Weighted clusters for the SU(4) Heisenberg model on the rectangular lattice, J = (1, 0.3)

SU(4) spins, each with four colours, sit on the infinite rectangular lattice (a square lattice of coupled chains). Its 2D cell has one site (A), and A(1,0) is A shifted by (1,0) cells. Each cell's two bonds form two symmetry classes:
class 1, J₁ = 1: A–A(1,0) (making chains)
class 2, J₂ = 0.3: A–A(0,1) (making chains)
H = Σ J Pᵢⱼ counts each bond once. Pᵢⱼ swaps two sites' colours. Bound the ground-state energy per site, e.

Bounds are rounded outwards (lower ones down, upper ones up), and a tiny safety margin can shift even round values. Unless stated otherwise, gaps and percentages come from the printed numbers.

Let p₁, p₂ be the means of ⟨P⟩ over each class. Then e = p₁ + 0.3 p₂. The contents of Young diagrams with at most four rows show p₁ ≥ −1 on a bond and 2p₁ + 2p₂ ≥ −3 on a four-arm star (A, A(1,0), A(−1,0), A(0,1), A(0,−1)). Multiplying by 0.7 and 0.15 and summing gives e ≥ −1.1500.

Any state bounds e from above. These repeat a unit along the given cell vectors, perhaps with commuting or disjoint gates on top, so that interval arithmetic can evaluate them on the infinite lattice.
optimized unit | repeated by | e ≤
two unentangled spins | (1,1) (1,−1) | 10⁻⁶
two 8-site clusters | (3,2) (2,−4) | −0.6794
two 8-site clusters joined by two 2-site gates | (3,2) (2,−4) | −0.7154

For Anderson's cluster bound, spread one cell's total couplings, 1 for p₁ and 0.3 for p₂, over the matching terms in a cluster, to make an operator W. Averaged over its symmetry copies, ⟨W⟩ = e in the ground state, so e ≥ λ for its lowest eigenvalue λ. The weights can be tuned, and other terms added with weights that cancel over equivalent places, since neither changes that average. These are five of 29 clusters tried with tuned weights, each the best trade-off of bound and simplicity in its size range, except IV, picked as a weaker contrast:
I, a square with one of its eight neighbours: A, A(1,0), A(1,1), A(0,1), A(−1,0)
II, A with its four neighbours and two further sites: A, A(0,1), A(0,−1), A(1,0), A(−1,0), A(2,0), A(−2,0)
III, a class-1 bond with its six neighbours: A, A(1,0), A(−1,0), A(2,0), A(0,1), A(0,−1), A(1,1), A(1,−1)
IV, a class-2 bond with two of its six neighbours and four further sites: A, A(0,1), A(0,−1), A(0,2), A(1,−1), A(−1,−1), A(1,2), A(−1,2)
V, a class-1 bond with its six neighbours and two further sites: A, A(1,0), A(−1,0), A(2,0), A(−2,0), A(3,0), A(0,1), A(0,−1), A(1,1), A(1,−1)

The table has certified lower bounds on e, with the number of free weights in brackets. The gap is from a row's best bound to the best trial state's energy, relative to 1.0404, that state's depth below the infinite-temperature energy 0.325.
cluster | sites | bonds by class | equal weights | tuned weights | added pair terms | added three-site terms | gap | seconds
I | 5 | 3+2 | −1.1020 | −1.0849 (3) | −1.0501 (5) | −1.0501 (10) | 32% | 0.3
II | 7 | 4+2 | −0.9602 | −0.9242 (1) | −0.9185 (2) | −0.9185 (4) | 20% | 0.5
III | 8 | 5+4 | −0.9618 | −0.9575 (2) | −0.9557 (3) | −0.9535 (7) | 23% | 1
IV | 8 | 4+3 | −1.2148 | −1.2100 (1) | −1.2078 (2) | −1.2078 (3) | 47% | 0.5
V | 10 | 7+4 | −0.9374 | −0.8729 (3) | −0.8628 (7) | not run | 14% | 6
On V, tuned weights close 29% of the gap from −0.9374 and added pair terms 4.5%. The 7 sites of II beat the 8 of IV by 0.2893.

Number the sites of V from 1 to 10. Each row's terms share its weight evenly.
for | terms | equal weight | mean in a ground state of that W | tuned weight
p₁ | 1–2 | 1/7 | −0.394 | 0.35
p₁ | 1–3, 2–4 | 2/7 | −0.766 | 0.42
p₁ | 3–5, 4–6 | 2/7 | −0.974 | 0.17
p₁ | 7–9, 8–10 | 2/7 | −0.925 | 0.06
p₂ | 1–7, 1–8, 2–9, 2–10 | 0.3 | −0.399 | 0.3
Equal weights let p₁ be −0.974 on 3–5 but −0.394 on the equivalent 1–2. Tuning gives these two terms the weights 0.085 and 0.35, and both means become −0.807 in a mixture of the tuned W's lowest states. For the Young diagrams [4,4,1,1], [3,3,2,2], [4,3,2,1], [4,2,2,2], [3,3,3,1], W's lowest levels are −0.8732, −0.8726, −0.8579, −0.8542, −0.8429, and no other sector goes below the least of them. With these rounded weights, interval Cholesky factorization proves W ≥ −0.8732, so e ≥ −0.8732. The table's −0.8729 comes from a separate certificate, with the weights tuned to seven decimals.

That optimum still tells apart operators that the lattice makes equivalent. Added terms equalize the sets (a), (b) and (c) in turn, each the best of up to four tried, using three of the four further free weights.
set | added terms | mean just before its turn | weight
(a) | P on 1–9, 1–10, 2–7, 2–8 | 0.190 | 0.045
(a) | P on 3–7, 3–8, 4–9, 4–10 | −0.045 | −0.045
(b) | P on 1–4, 2–3 | −0.347 | −0.0901
(b) | P on 1–5, 2–6 | −0.250 | 0.0901
(c) | P on 1–6, 2–5 | 0.218 | 0.0059
(c) | P on 3–4 | 0.052 | −0.0059
The five earlier weights are now 0.4534, 0.5227, 0.0175, 0.0064, 0.3. With this rounding, W ≥ −0.8629, so e ≥ −0.8629, a gain of 0.0103. With unrounded weights, the three steps bring 45%, 50% and 5% of the gain. The table's −0.8628 comes from a separate certificate, with all seven free weights tuned to seven decimals.

The best lower bound is the table's entry for V with added pair terms, whose certificate isn't printed. So −0.8628 ≤ e ≤ −0.7154, which is 0.7154 to 0.8628 below the unentangled state's 0. Diagonalizing 8 sites with periods (2,2) (2,−2) gives an uncertified −0.9362, which the lower bound rules out for the infinite lattice.
uncertified mean | optimum of cluster V | best trial state | difference × coefficient in e
p₁ | −0.8035 | −0.7825 | 0.0210
p₂ | −0.1976 | 0.2238 | 0.1264
The last column adds up to 0.1474, which is cluster V's gap.

Retuning cluster II, without added terms, at other values of J₂ gives these bounds, beside its uncertified means:
J₂ | e ≥ | p₁ | p₂
−0.3 | −1.0572 | −0.86 | 0.66
−0.1 | −0.9397 | −0.89 | 0.48
0.1 | −0.8904 | −0.89 | −0.01
0.5 | −1.0472 | −0.66 | −0.78
0.7 | −1.2151 | −0.60 | −0.88
1.1 | −1.6001 | −0.50 | −1.00
Used as a trial state at another J₂, the original ground state has energy e + (p₂)(J₂ − 0.3), which can't be below that row's bound. Since e ≤ −0.7154, J₂ = −0.1 gives p₂ ≤ (−0.9397 + 0.7154)/(−0.4) ≤ 0.561.